How strongly can an electron–hole liquid bind?

Electrons of charge −1 and principal masses 1, 1 and 5 neutralize holes of charge 1 and mass 2, in three dimensions, with Coulomb forces, in Hartree units. Both are fermions, whose numbers of flavours (spins and valleys, electrons first) are (1, 4), (2, 8), (4, 2), (4, 4) or (8, 2). We bound e, the least energy per hole over all numbers of particles.

The ratios of lower to upper bounds come from the printed numbers, and are rounded up.

Freeze one species, and let the other, with ν flavours and density ρ, move among them. By the Lieb–Thirring inequality its kinetic energy is at least K∫ρ^(5/3), with K = 0.3(6π²/(1.456ν))^(2/3)/m, where the geometric mean mass m is 1.71 for electrons and 2 for holes. Each step is rounded to the safe side.

Baxter's inequality bounds the whole Coulomb energy by −pΣ1/Dᵢ, Dᵢ being a moving particle's distance to the nearest frozen one, and p = 3. Add and subtract μ for each moving particle. Minimizing over ρ, the well (p/r − μ)₊ around each frozen particle costs at most w/√μ, with w = (π²/2)(0.6/K)^(3/2)p³. So e ≥ −μ − w/√μ.

Flavours | (1, 4) | (2, 8) | (4, 2) | (4, 4) | (8, 2)
electrons move: K | 2.074 | 1.307 | 0.8234 | 0.8234 | 0.5187
w | 20.74 | 41.45 | 82.88 | 82.88 | 165.8
best μ | 4.76 | 7.55 | 12.0 | 12.0 | 19.0
e ≥ | −14.3 | −22.7 | −36.0 | −36.0 | −57.1
holes move: K | 0.7040 | 0.4434 | 1.117 | 0.7040 | 1.117
w | 104.9 | 209.8 | 52.46 | 104.9 | 52.46
best μ | 14.0 | 22.2 | 8.83 | 14.0 | 8.83
e ≥ | −42.1 | −66.8 | −26.5 | −42.1 | −26.5

Thomas–Fermi theory keeps the screening. By Teller's theorem its molecules lie above their separate atoms. For an atom of charge z, any screened potential zχ(br)/r with χ(0) = 1 gives E ≥ −1.6π(0.6/K)^(3/2)z^(5/2)I/√b − z²bJ/2, with I = ∫χ^(5/2)dy/√y and J = ∫χ′²dy. The best b turns that into −cz^(7/3)/K.

χ(y) | I, a Beta function | J | c ≤
(1 − y), cut at 1 | B(1/2, 7/2) = 0.9817 | 1 | 2.609
(1 − y)⁵, cut at 1 | B(1/2, 27/2) = 0.4869 | 25/9 | 2.298
(1 + y)^(−1/2) | B(1/2, 3/4) = 2.396 | 1/8 | 2.365
(1 + y)^(−2) | B(1/2, 9/2) = 0.8590 | 4/5 | 2.216

By the Lieb–Oxford inequality, exchange and correlation gain at most 1.64∫ρ^(4/3). A share x of the kinetic energy caps that at 1.64²/(4xK) for each moving particle. So e ≥ −a/(1 − x) − s/x, which at best is −(√a + √s)², with the atoms' a = 2.216/K and s = 0.6724/K. Finally, split H = (T₁ + θV) + (T₂ + (1 − θ)V) to use both kinetic energies. Bounds −A and −B go with the coupling's square, so e ≥ −θ²A − (1 − θ)²B, or −AB/(A + B) at best.

Flavours | (1, 4) | (2, 8) | (4, 2) | (4, 4) | (8, 2)
electrons move: a | 1.069 | 1.696 | 2.692 | 2.692 | 4.273
s | 0.3243 | 0.5145 | 0.8167 | 0.8167 | 1.297
e ≥ | −2.58 | −4.08 | −6.48 | −6.48 | −10.3
holes move: a | 3.148 | 4.998 | 1.984 | 3.148 | 1.984
s | 0.9552 | 1.517 | 0.6020 | 0.9552 | 0.6020
e ≥ | −7.58 | −12.1 | −4.78 | −7.58 | −4.78
electrons' θ, by Teller | 0.75 | 0.75 | 0.42 | 0.54 | 0.32
e ≥, both, by Baxter | −10.7 | −17.0 | −15.3 | −19.5 | −18.1
e ≥, both, by Teller | −1.93 | −3.06 | −2.76 | −3.50 | −3.27

From above, distant excitons with a spherical 1s orbital and the direction-averaged reduced mass 30/37 give e ≤ −0.4054. Fermi seas at hole density n give tn^(2/3) − un^(1/3), or −u²/(4t) at best.

Flavours | (1, 4) | (2, 8) | (4, 2) | (4, 4) | (8, 2)
t, kinetic | 3.570 | 2.249 | 2.494 | 1.963 | 2.102
u, exchange | 1.467 | 1.164 | 1.293 | 1.141 | 1.178
e ≤, seas | −0.150 | −0.150 | −0.167 | −0.165 | −0.165
best lower/best upper | 4.77 | 7.55 | 6.81 | 8.64 | 8.07

So the matter is stable, and its binding is known to within a factor that runs from 4.77 to 8.64.